Ground-state energy of a 5:1 mixture of point ions with Z = 1 and 8 in 3 dimensions

Classical point ions of the species P and Q, with charges Z = 1 and 8, fill space in the proportions 5:1. The pair energy is Z_i Z_j/r. A rigid background of charge density −1 neutralizes them, so a formula unit takes the volume 13. Bound E₀, the infimum of the energy per formula unit P₅Q over all periodic arrangements, with any cell.

Bounds are rounded outwards (lower ones down, upper ones up). Gaps and other differences come from the printed bounds.

Spread each charge over a ball of radius a. That can only lower the repulsions, and the smeared system's field energy is nonnegative. Undoing the self-energy and the change in the background's attraction leaves −3Z²/(5a) − 2πZa²/5 per particle (Onsager, Lieb and Narnhofer). With one radius for all, the best volume is ΣZ²/ΣZ = 69/13, so a = 1.082 and E₀ ≥ −57.39 (bounds use the unrounded a). It's better to let each cover just the background that it neutralizes, which gives −0.9Z²/a:
species | a | bound per particle | number
P | 0.62035 | −1.45080 | 5
Q | 1.2407 | −46.42537 | 1
The sum is E₀ ≥ −53.680.

Neutral crystals can coexist as thick slabs, and their energies add. The table gives Ewald energies per particle. It has the pure crystals and the best compounds tried (overall or for this composition), whose free parameters are tuned within a range.
formula | structure type | if unmixed | change | value, at most
P | bcc | – | – | −1.444230
Q | bcc | – | – | −46.215384
PQ | rock salt | −23.829807 | −0.054 | −23.883912
PQ | NiAs (c/a = 1.63) | −23.829807 | −0.052 | −23.882122
P₂Q | AlB₂ (c/a = 0.98) | −16.367948 | −0.040 | −16.407937
P₅Q | CaCu₅ (c/a = 0.81) | −8.906089 | 0.038 | −8.868380
P₆Q | CaB₆ | −7.840109 | −0.0090 | −7.849081
P₁₃Q | NaZn₁₃ | −4.642170 | −0.0039 | −4.646030
The lowest combination with the right composition is 3 P + P₂Q, with E ≤ −53.5565. Here P₂Q is P6/mmm with a = 2.272 and c/a = 0.984, Q at (0, 0, 0), P at (1/3, 2/3, 1/2). This state is 0.1235 above the better smearing bound. Overlaps account (from unrounded values) for 5.1% (P–P), 4.8% (P–Q) and 15.8% (Q–Q), and field energy for the rest.

More generally, replace each pair energy by a smooth h_ij(r) that is no larger. If the matrix of Fourier transforms ĥ_ij(k) is positive semidefinite, the sum of h over all pairs and self-pairs is a sum of squares over k, so keeping k = 0 alone gives E₀ ≥ [Σ n_i n_j ∫(h_ij − v_ij)/13 − Σ n_i h_ii(0)]/2, where n = 5, 1 and v_ij is the true pair energy. A semidefinite program takes h_ij as a Gaussian-smoothed pair energy plus a polynomial in r² times a Gaussian, and interval arithmetic verifies it. Its dual is the relaxed optimum, a set of neighbour shells (uncertified, and counted only above 0.02 neighbours) that no crystal need have. The uniform balls aren't among these functions, which is why a low degree can do worse. The table has the nearest shell of each kind of pair. Gaps are relative to the size of the upper bound.
method | P around P | Q around P | Q around Q | lower bound | gap | seconds (per Gaussian width)
one radius | – | – | – | −57.39 | 7.2% | –
own radii | – | – | – | −53.680 | 0.23% | –
degree 3 | 16.6 at 1.23 | 36.2 at 2.31 | – | −54.064 | 0.95% | 0.5
degree 7 | 7.18 at 1.13 | 3.46 at 1.75 | 8.77 at 2.36 | −53.6559 | 0.19% | 0.7
degree 15 | 5.95 at 1.13 | 4.03 at 1.73 | 5.99 at 2.33 | −53.6289 | 0.14% | 1.8
degree 25 | 5.83 at 1.13 | 4.1 at 1.73 | 5.79 at 2.33 | −53.6276 | 0.13% | 3.1
So −53.6276 ≤ E₀ ≤ −53.5565. For comparison, P has 8 P around P at 1.09; P₂Q has 3 P around P at 1.31, 6 Q around P at 1.72 and 2 Q around Q at 2.24.

Do the species mix? For one species with Z = 1 at density 1, the same method proves an energy ε of at least −1.448107 per particle. By scaling, a fully separated state, whatever its crystals, has E ≥ Σ n Z^(5/3) ε ≥ −53.5800, and the pure crystals above give E ≤ −53.4365. No trial state here is below −53.5800, so the bounds only show that mixing saves at most 0.1911 per formula unit.